Delsarte–Yudin bounds for 20 axes on ℝP² with the soft-core repulsion 1/(1 + (r/0.8)⁶)

N = 20 undirected axes in ℝ³ act as classical particles. Two at an angle θ have the distance r = sin θ. The energy E sums 1/(1 + (r/0.8)⁶) over all 190 pairs, and E₀ is its minimum. Particles may coincide.

Bounds are rounded outwards (lower ones down, upper ones up). Gaps and the slack on the trial come from the printed bounds.

Write 1/(1 + (r/0.8)⁶) as f(t), with t = cos²θ. The zonal polynomials of ℝP² are P₁ = (3t − 1)/2, P₂ = (35t² − 30t + 3)/8, P₃ = (231t³ − 315t² + 105t − 5)/16, P₄ = (6435t⁴ − 12012t³ + 6930t² − 1260t + 35)/128, P₅ = (46189t⁵ − 109395t⁴ + 90090t³ − 30030t² + 3465t − 63)/256, … By the addition theorem, each structure factor S_k = 1 + (1/10) Σ_pairs P_k(t) is a sum of squares. For h = Σ c_k P_k,
E = 200 c₀ − 10 h(1) + Σ_pairs (f − h) + 10 Σ_(k≥1) c_k S_k,
so E₀ ≥ 200 c₀ − 10 h(1) if h ≤ f and c₁, c₂, … ≥ 0. Numerically f = 0.498 + 0.631 P₁ − 0.0167 P₂ − 0.123 P₃ − 0.0140 P₄ + 0.0215 P₅ + 0.00708 P₆ + … The negative P₂ term rules out h = f.

Linear programs find h, and interval arithmetic proves h ≤ f. The dual optimum (uncertified) gives a particle w partners at each contact point t, and its first negative S_k shows the least degree worth trying next.
degree | t (w) with w ≥ 0.01 | f(t) | lower bound | next S_k ≤ −0.002 (k ≤ 30) | seconds
1 | 0.194 (16.5), 1 (2.5) | 0.334, 1 | 79.763 | S₄ = −0.062 | 0.05
4 | 0.2 (16.7), 1 (2.3) | 0.339, 1 | 79.770 | – | 0.05

The best of 300 descents puts the particles on 6 sites, to within r = 0.02: 2 sites holding 4 and 4 sites holding 3. Pairs of sites lie at t = 0.163 (×1), 0.170 (×1), 0.175 (×4), 0.210 (×4), 0.221 (×4), 0.253 (×1). Its S_k start 0.027, 0.20, 8.7, 0.11, 2.9, 6.6. Its verified energy gives 79.770 ≤ E₀ ≤ 80.022. Random positions average 94.63, so the correlation energy (the amount that the upper bound saves) is 14.61. Relative to the correlation energy, the gap is 1.8% at degree 1 and 1.7% at 4.

A short certificate is exactly
h = 0.4487 + 0.551 P₁,
with h ≤ f proved on 9 subintervals. It has h(1) = 0.9997 against f(1) = 1, so E₀ ≥ 79.743. Its slack on the trial is 0.279. From unrounded values, S₁ supplies 52.3% of that. The table shares out the rest, assigning the trial's pairs to the nearest local minimum of f − h.
t | P₁ | f | h | pairs | share of slack
0.194 | −0.209 | 0.3336 | 0.3335 | 166 | 45.1%
1 | 1 | 1.0000 | 0.9997 | 24 | 2.6%

The same h gives E₀ ≥ 0.22435N² − 0.49985N for every N.
N | lower | trial's sites × occupancy | upper
18 | 63.692 | 1×4 + 4×3 + 1×2 | 64.080
19 | 71.493 | 1×4 + 5×3 | 71.682
20 | 79.743 | 2×4 + 4×3 | 80.022
21 | 88.441 | 3×4 + 3×3 | 88.737
22 | 97.588 | 4×4 + 2×3 | 97.861

Must particles come close? If all pairs have r ≥ r₀, h ≤ f is only needed there, and degree 30 gives E ≥ 79.790 for r₀ = 0.02, E ≥ 79.904 for r₀ = 0.05 and E ≥ 80.323 for r₀ = 0.1. The last exceeds the upper bound, so every ground state has a pair with r < 0.1.